Two-sided Dirac bounds for a quark with scalar confinement

In the continuum in three dimensions (ħ = c = 1, unit mass), the radial Dirac equations are G′ + κG/r = (1 + S + E − V)F and F′ − κF/r = (1 + S − E + V)G, with V = −0.8/√(r² + 1) and S = 2 ln(1 + r). Bound the lowest level above −1 for κ = −1, κ = −2 and κ = 1. Errors are relative to E.

Bounds are rounded outwards (lower ones down, upper ones up). Errors come from the printed numbers.

Eliminating F shows that Q = ∫[(G′ + κG/r)²/(1 + S + E − V) + (1 + S − E + V)G²] dr vanishes on an eigenfunction. Its denominator is positive for E > −1, as V ≤ S. Completing the square with any guess y(r) for −F/G gives Q ≥ ∫(1 + y²)(L − E)G² dr, where L = V + ((1 + S)(1 − y²) + y′ − 2κy/r)/(1 + y²). So E ≥ inf L. Since Q falls as E rises, any G with Q < 0 at a trial energy puts a level below it (Talman's minimax). Averages are taken in G². From a simple start, and with coefficients from convex optimization, each step adds the term that does best and can be rounded and proved in interval arithmetic, with near ties going to the shorter formula. A few of the others, picked by rank, are compared with it, using unrounded and uncertified optima. The tables give L at a few radii, the lower bound's error, and the time to round and prove it. Errors are measured from the middle of a validated node count's interval.

Take κ = −1.
1. With y = 0.3, L = V + (0.91(1 + S) + 0.6/r)/1.09 ≥ 1.84, tightest at r ≈ 0.65.
2. Adding e^(−r) removes 98% of the error. That gain would be 97% as large with r e^(−0.5r) and 41% with r e^(−r). With y = 0.546 − 0.522e^(−r), y′ + 2y/r = 1.092/r + 0.522(r − 2)e^(−r)/r and L ≥ 2.0866, tightest at r ≈ 0.46.
3. Adding r/(1 + r) removes 81% of the error. That gain would be 92% as large with r/(0.25 + r²) and 29% with r/(1 + r²). With y = 0.31 − 0.3087e^(−r) + 0.312r/(1 + r), y′ + 2y/r = 0.62/r + 0.3087(r − 2)e^(−r)/r + 0.312(3 + 2r)/(1 + r)² and L ≥ 2.09068, tightest at r ≈ 1.0.
4. Adding r/(4 + r²) removes 74% of the error. That gain would be 98% as large with 1/(0.5 + r) and 7.6% with e^(−10r). With y = 0.384 − 0.3833e^(−r) + 0.272r/(1 + r) − 0.1303r/(4 + r²), y′ + 2y/r = 0.768/r + 0.3833(r − 2)e^(−r)/r + 0.272(3 + 2r)/(1 + r)² − 0.1303(12 + r²)/(4 + r²)² and L ≥ 2.0914, tightest at r ≈ 0.61 and 1.4.
A node count gives 2.091656 < E < 2.091657.
step | L(0.2) | L(0.47) | L(0.83) | L(1.3) | L(2) | error | time
1 | 3.11 | 1.93 | 1.89 | 2.16 | 2.59 | 12% | 20 ms
2 | 2.1335 | 2.0866 | 2.0897 | 2.0872 | 2.1062 | 0.24% | 0.1 s
3 | 2.09154 | 2.09089 | 2.09084 | 2.09142 | 2.1079 | 0.047% | 0.2 s
4 | 2.09147 | 2.09151 | 2.09154 | 2.09143 | 2.09571 | 0.012% | 0.4 s
G = r e^(−1.6r) has ⟨V + S⟩ ≈ 0.65453 and ⟨1.6²/(3.168 + S − V)⟩ ≈ 0.51343, whose sum is below 1.168, so E ≤ 2.168 (3.6%). G = r e^(−4√(r² + 4)) has ⟨V + S⟩ ≈ 0.5810607 and ⟨(4r/√(4 + r²))²/(3.09229 + S − V)⟩ ≈ 0.5112226, whose sum is below 1.09229, so E ≤ 2.09229 (0.030%). The Schrödinger equation gives about 2.642, rest mass included, which these bounds exclude even without the node count.

Take κ = −2.
1. With y = 0.34, L = V + (0.8844(1 + S) + 1.36/r)/1.1156 ≥ 2.53, tightest at r ≈ 1.1.
2. Adding e^(−r) removes 96% of the error. That gain would be 97% as large with r/√(4 + r²). With y = 0.462 − 0.455e^(−r), y′ + 4y/r = 1.848/r + 0.455(r − 4)e^(−r)/r and L ≥ 2.676, tightest at r ≈ 1.3.
3. Adding r/(4 + r²) removes 90% of the error. That gain would be 89% as large with r e^(−0.5r). With y = 0.575 − 0.5746e^(−r) − 0.3405r/(4 + r²), y′ + 4y/r = 2.3/r + 0.5746(r − 4)e^(−r)/r − 0.3405(20 + 3r²)/(4 + r²)² and L ≥ 2.68118, tightest at r ≈ 0.90 and 1.7.
A node count gives 2.681736 < E < 2.681737.
step | L(0.4) | L(0.8) | L(1.2) | L(1.7) | L(2) | error | time
1 | 3.63 | 2.62 | 2.55 | 2.68 | 2.79 | 5.7% | 20 ms
2 | 2.6796 | 2.6796 | 2.6762 | 2.6834 | 2.6991 | 0.21% | 0.1 s
3 | 2.68484 | 2.68128 | 2.68142 | 2.68119 | 2.68215 | 0.021% | 0.3 s
G = r² e^(−1.9r) has ⟨V + S⟩ ≈ 1.11197 and ⟨1.9²/(3.731 + S − V)⟩ ≈ 0.61892, whose sum is below 1.731, so E ≤ 2.731 (1.8%). G = r² e^(−3.68√(r² + 4)) has ⟨V + S⟩ ≈ 1.0535223 and ⟨(3.68r/√(4 + r²))²/(3.68194 + S − V)⟩ ≈ 0.6284157, whose sum is below 1.68194, so E ≤ 2.68194 (0.0076%).

Take κ = 1.
1. With y = −0.674/r + 0.44, y′ − 2y/r = 2.022/r² − 0.88/r and L ≥ 2.647, tightest at r ≈ 0 and 1.1.
2. Adding r/(1 + r) removes 98% of the error. That gain would be 98% as large with r/√(4 + r²). With y = −0.635/r + 0.1 + 0.5655r/(1 + r), y′ − 2y/r = 1.905/r² − 0.2/r − 0.5655(1 + 2r)/(1 + r)² and L ≥ 2.7386, tightest at r ≈ 0.60 and 1.4.
3. Adding r/(1 + r²) removes 86% of the error. That gain would be 99% as large with e^(−2r). With y = −0.656/r + 0.1798 + 0.4866r/(1 + r) − 0.03988r/(1 + r²), y′ − 2y/r = 1.968/r² − 0.3596/r − 0.4866(1 + 2r)/(1 + r)² + 0.03988(1 + 3r²)/(1 + r²)² and L ≥ 2.74, tightest at r ≈ 0.32, 0.86 and 1.7.
A node count gives 2.740220 < E < 2.740221.
step | L(0.3) | L(0.71) | L(1.2) | L(1.7) | L(2) | error | time
1 | 3.005 | 2.768 | 2.651 | 2.751 | 2.837 | 3.4% | 0.1 s
2 | 2.7586 | 2.7390 | 2.7388 | 2.7393 | 2.7414 | 0.059% | 0.2 s
3 | 2.74006 | 2.74011 | 2.74014 | 2.74001 | 2.74040 | 0.0080% | 0.5 s
G = r² e^(−1.9r) has ⟨V + S⟩ ≈ 1.11197 and ⟨(3/r − 1.9)²/(3.796 + S − V)⟩ ≈ 0.68303, whose sum is below 1.796, so E ≤ 2.796 (2.0%). G = r² e^(−3.51√(r² + 4)) has ⟨V + S⟩ ≈ 1.0919338 and ⟨(3/r − 3.51r/√(4 + r²))²/(3.74033 + S − V)⟩ ≈ 0.6483921, whose sum is below 1.74033, so E ≤ 2.74033 (0.0040%).

Without the node counts, the best bounds above put E(−2) − E(−1) between 0.5888 and 0.5906, and E(1) − E(−2) between 0.0580 and 0.0592, which fixes the sign of this spin–orbit splitting.